Stretching zero-point energy of thiirane

Consider the 4 bonds to hydrogen of thiirane (SMILES C1CS1), leaving out all other motion: 1, 2, 3 and 4 are C–H (1.095 Å, a = 1.94 Å⁻¹). With Δrᵢ a bond's extension and aᵢ its Morse parameter, let xᵢ = aᵢΔrᵢ ∈ ℝ, pᵢ = −i∂/∂xᵢ and yᵢ = 1 − exp(−xᵢ). Wilson's kinetic matrix and B3LYP/def2-SVP force constants, rounded and without couplings under 0.4%, give symmetric matrices g and f. In cm⁻¹, H = p·gp + y·fy, with

p·gp = 68.2(p₁² + p₂² + p₃² + p₄²) − 4.3(p₁p₂ + p₃p₄),
y·fy = 36700(y₁² + y₂² + y₃² + y₄²).

Bound its lowest eigenvalue E. All claims are about this model, not about experiment.

Bounds, including any figure marked "at least", are rounded outwards (lower ones down, upper ones up); within lower bounds, ε and d·η/2 are rounded up, and the bonds' energies down. The percentages below come from the printed numbers.

Uncoupled, each bond would be a Morse oscillator with energy √(gᵢᵢfᵢᵢ) − gᵢᵢ/4, in all 4·1565.0183 = 6260.0732. Since |2gᵢⱼpᵢpⱼ| ≤ ε(gᵢᵢpᵢ² + gⱼⱼpⱼ²) for ε = |gᵢⱼ|/√(gᵢᵢgⱼⱼ), and likewise for f, paying for the cross terms leaves the shares (0.968, 0.968, 0.968, 0.968) of the gᵢᵢ and (1, 1, 1, 1) of the fᵢᵢ. So E ≥ 4·1540.04 = 6160.16, and with one quantum in bond 1 the next level is at least 9141.22.

Completing a square with any vector field F(x) gives p·gp ≥ div F − F·g⁻¹F. Take F = N(y − η) for a matrix N with diagonal d, so that div F = Σdᵢ(1 − yᵢ), and put η = f⁻¹d/2. What remains is a quadratic form, and

E ≥ tr N − d·η/2 whenever f − Nᵀg⁻¹N ⪰ 0.

For N = diag(1556.9, 1556.9, 1556.9, 1556.9) that matrix has the pivots 1120, 2.95, 1120, 2.95, and E ≥ 6227.6 − 66.05. The choice N = √(gf) makes the matrix vanish. Its trace is half the sum of the harmonic frequencies 3113.9, 3113.9, 3213.6, 3213.6, which before their rounding is at least 6327.4866. It has d = (1581.87, 1581.87, 1581.87, 1581.87) and η = (0.0216, 0.0216, 0.0216, 0.0216), whose unrounded values give d·η/2 ≤ 68.1831. A rounded version that passes the test exactly is N = [1581.87, −24.94, 0, 0; −24.94, 1581.87, 0, 0; 0, 0, 1581.87, −24.94; 0, 0, −24.94, 1581.87], which gives 6259.297.

From above, take the product of exp(−bᵢ(1 − mᵢ)xᵢ + bᵢyᵢ), with b = (23.2, 23.2, 23.2, 23.2) and means ⟨y⟩ = m = (0.0216, 0.0216, 0.0216, 0.0216). Its energy is 3096.127 (kinetic) + 3095.455 (variances) + 68.491 (m·fm). Ritz's method multiplies it by polynomials in y. Each distance below is to the best opposite bound, 6259.309290 or 6259.309291, relative to the anharmonic correction 68.1831.

method | bound | distance | time
N diagonal | ≥ 6161.55 | 143% | 20 ms
N on bonds that meet (8 entries) | ≥ 6259.3035 | 0.0085% | 20 ms
N full (16 entries) | ≥ 6259.3035 | 0.0085% | 3 ms
degree 0 (1 function) | ≤ 6260.08 | 1.1% | 20 ms
degree 2 (15 functions) | ≤ 6259.321 | 0.017% | 20 ms
degree 4 (70 functions) | ≤ 6259.309301 | 1.6×10⁻⁵% | 30 ms
degree 6 (210 functions) | ≤ 6259.309291 | 1.5×10⁻⁶% | 40 ms

Temple's inequality, with the variance 0.0007512 at degree 6 and the next level's bound 9141.22, gives E ≥ 6259.309290. That beats the full N. So 6259.309290 ≤ E ≤ 6259.309291 for thiirane, and the uncoupled value is too high by at least 0.76.

Forcing some entries of N to zero, and maximizing its trace again, shows what the 3 kinds of pair with the largest |NᵢⱼNⱼᵢ| are worth; the loss is the fall in the lower bound. Couplings are relative to the geometric mean of the diagonal, and the correlation of the y's is the Ritz state's.

pairs | bonds | in g | in f | correlation | loss
(1,2) (3,4) | C–H, C–H | −0.032 | 0 | −0.016 | 98
(1,3) (2,4) | C–H, C–H | 0 | 0 | 0.000 | <0.3
(1,4) (2,3) | C–H, C–H | 0 | 0 | 0.000 | <0.3

For other masses, recalculate the full N, and the Ritz value at degree 6 with b and m adapted to the new g. A deuteron on bond 1 makes g₁₁ = 36.75 and 5846.2221 ≤ E ≤ 5846.2288.

Gaps and ratios use the printed bounds unless stated. Intermediate decimals and uncertified values are each rounded from full precision. The final lower bound is from Temple's inequality. The rounded N that is printed proves less.